Effective mass along ∇x from the ground state's density, in a base-centred monoclinic lattice with space group Cm

In the infinite continuum, H = −∇² + (∇²√ρ)/√ρ has ground state √ρ, where

ρ = 1 + 0.3 C₁ − 0.2 C₂ + 0.4 C₃
C₁ = cos z
C₂ = cos x cos y
C₃ = sin(x − z) cos y

The coordinates are the phases of the reciprocal basis vectors, in which ∇² = ∂x² + 0.5∂x∂z + 1.25∂y² + 1.5∂z². For small k along ∇x the lowest band is φ|k|². Bound φ = m/m*, which is also a mean-field condensate's superfluid fraction at this density.

Bounds are rounded outwards (lower ones down, upper ones up). Percentages come from the printed numbers.

For periodic u, the state √ρ exp(iκ(x + u)) has energy κ²J, where J = ⟨ρ|∇(x + u)|²⟩ is a mean over the cell. The best u is exact to order κ², so φ = min J. Subdividing the cell proves 0.21 ≤ ρ ≤ 1.79, so φ ≥ 0.21. By Cauchy–Schwarz, any conserved current also gives a lower bound. A uniform one gives φ ≥ 1/⟨1/ρ⟩ ≥ 0.88. At fixed x, ρ averages to 1, so no u(x) improves on φ ≤ 1.

Any u has a residual r = ∇·ρ∇(x + u), and correcting it would lower J by exactly ⟨r (−∇·ρ∇)⁻¹ r⟩. Replacing ρ there by its extremes puts the minimum between J − R/0.21 and J − R/1.79, where R = ⟨r (−∇²)⁻¹ r⟩. These 16 waves are needed, with −∇²f = tf:

wave | t | mean square
f₁ = sin z | 1.5 | 1/2
f₂ = sin x cos y | 2.25 | 1/4
f₃ = cos(x − z) cos y | 3.25 | 1/4
f₄ = cos z | 1.5 | 1/2
f₅ = cos x cos y | 2.25 | 1/4
f₆ = sin(x − z) cos y | 3.25 | 1/4
f₇ = sin 2x | 4 | 1/2
f₈ = sin(x + z) cos y | 4.25 | 1/4
f₉ = cos(2x − z) | 4.5 | 1/2
f₁₀ = sin 2z | 6 | 1/2
f₁₁ = cos 2y cos z | 6.5 | 1/4
f₁₂ = cos(x − 2z) cos y | 7.25 | 1/4
f₁₃ = sin(2x − 2z) | 8 | 1/2
f₁₄ = sin 2x cos 2y | 9 | 1/4
f₁₅ = cos(2x − z) cos 2y | 9.5 | 1/4
f₁₆ = sin(2x − 2z) cos 2y | 13 | 1/4

∇x·∇C₁ = −0.25 f₁, ∇x·∇C₂ = −f₂ and ∇x·∇C₃ = 0.75 f₃. So u = 0 has r = −0.075 f₁ + 0.2 f₂ + 0.3 f₃ and R = 0.075²×(1/2)/1.5 + 0.2²×(1/4)/2.25 + 0.3²×(1/4)/3.25 ≈ 0.01324, giving 0.936 ≤ φ ≤ 0.993. Next vary u in f₁, f₂ and f₃.

−∇·(C₁∇f₁) = (3/2) f₁₀
−∇·(C₂∇f₁) = −(5/8) f₆ + (7/8) f₈
−∇·(C₃∇f₁) = −(1/8) f₅ + (11/8) f₁₂
−∇·(C₁∇f₂) = f₆ + (5/4) f₈
−∇·(C₂∇f₂) = (1/2) f₇ + (9/8) f₁₄
−∇·(C₃∇f₂) = (1/16) f₄ − (7/16) f₉ + (11/16) f₁₁ − (17/16) f₁₅
−∇·(C₁∇f₃) = f₅ + (9/4) f₁₂
−∇·(C₂∇f₃) = (5/16) f₄ + (11/16) f₉ + (15/16) f₁₁ + (21/16) f₁₅
−∇·(C₃∇f₃) = f₁₃ + (13/8) f₁₆

With coefficients c₁, c₂ and c₃, J = 1 + 0.075 c₁ − 0.1 c₂ − 0.15 c₃ + 0.75 c₁² + 0.5625 c₂² + 0.8125 c₃². Near its minimum, u = −0.05 f₁ + 0.089 f₂ + 0.092 f₃ has J ≈ 0.98676 and
r = −0.00025 f₂ + 0.001 f₃ + 0.003525 f₄ − 0.0301 f₅ − 0.02045 f₆ + 0.0089 f₇ − 0.042125 f₈ + 0.028225 f₉ + 0.0225 f₁₀ − 0.007225 f₁₁ − 0.0346 f₁₂ − 0.0368 f₁₃ + 0.020025 f₁₄ + 0.061975 f₁₅ − 0.0598 f₁₆.
Then R ≈ 0.000691 (its largest parts being 15% from f₈, 15% from f₁₅ and 15% from f₅), so 0.9834 ≤ φ ≤ 0.9864. The best u has the symmetry of ∇x·∇ρ, and all such waves up to a cutoff give:

symmetrized waves in u | J ≤ | φ ≥ | φ ≤ | width/(1 − φ) | time
6 with t ≤ 3.25 | 0.9867 | 0.9838 | 0.9863 | 18% | 1 ms
15 with t ≤ 6 | 0.9864 | 0.9847 | 0.9862 | 11% | 1 ms
35 with t ≤ 11 | 0.98607 | 0.98553 | 0.98600 | 3.3% | 2 ms
81 with t ≤ 19.5 | 0.985932 | 0.985890 | 0.985927 | 0.26% | 2 ms
182 with t ≤ 35.5 | 0.9859201 | 0.9859149 | 0.9859195 | 0.033% | 5 ms
407 with t ≤ 60.25 | 0.98591849 | 0.98591811 | 0.98591844 | 0.0023% | 13 ms

So 1.01428268 ≤ m*/m ≤ 1.01428303. Second order in ρ − 1 gives 1 − 0.01324, which is provably too high, by about 6.0% of 1 − φ. Along ∇y, φ lies in [0.9774, 0.9775], so that direction is heavier. Along ∇z, φ lies in [0.9379, 0.9380], so that direction is heavier.

Changing the modulation gives:

ρ | second order | certified φ
1 + 0.15 C₁ − 0.1 C₂ + 0.2 C₃ | 0.9967 | [0.9966, 0.9967]
1 − 0.2 C₂ + 0.4 C₃ | 0.9886 | [0.9882, 0.9883]
1 + 0.3 C₁ + 0.4 C₃ | 0.9912 | [0.9908, 0.9909]
1 + 0.3 C₁ − 0.2 C₂ | 0.9937 | [0.9934, 0.9935]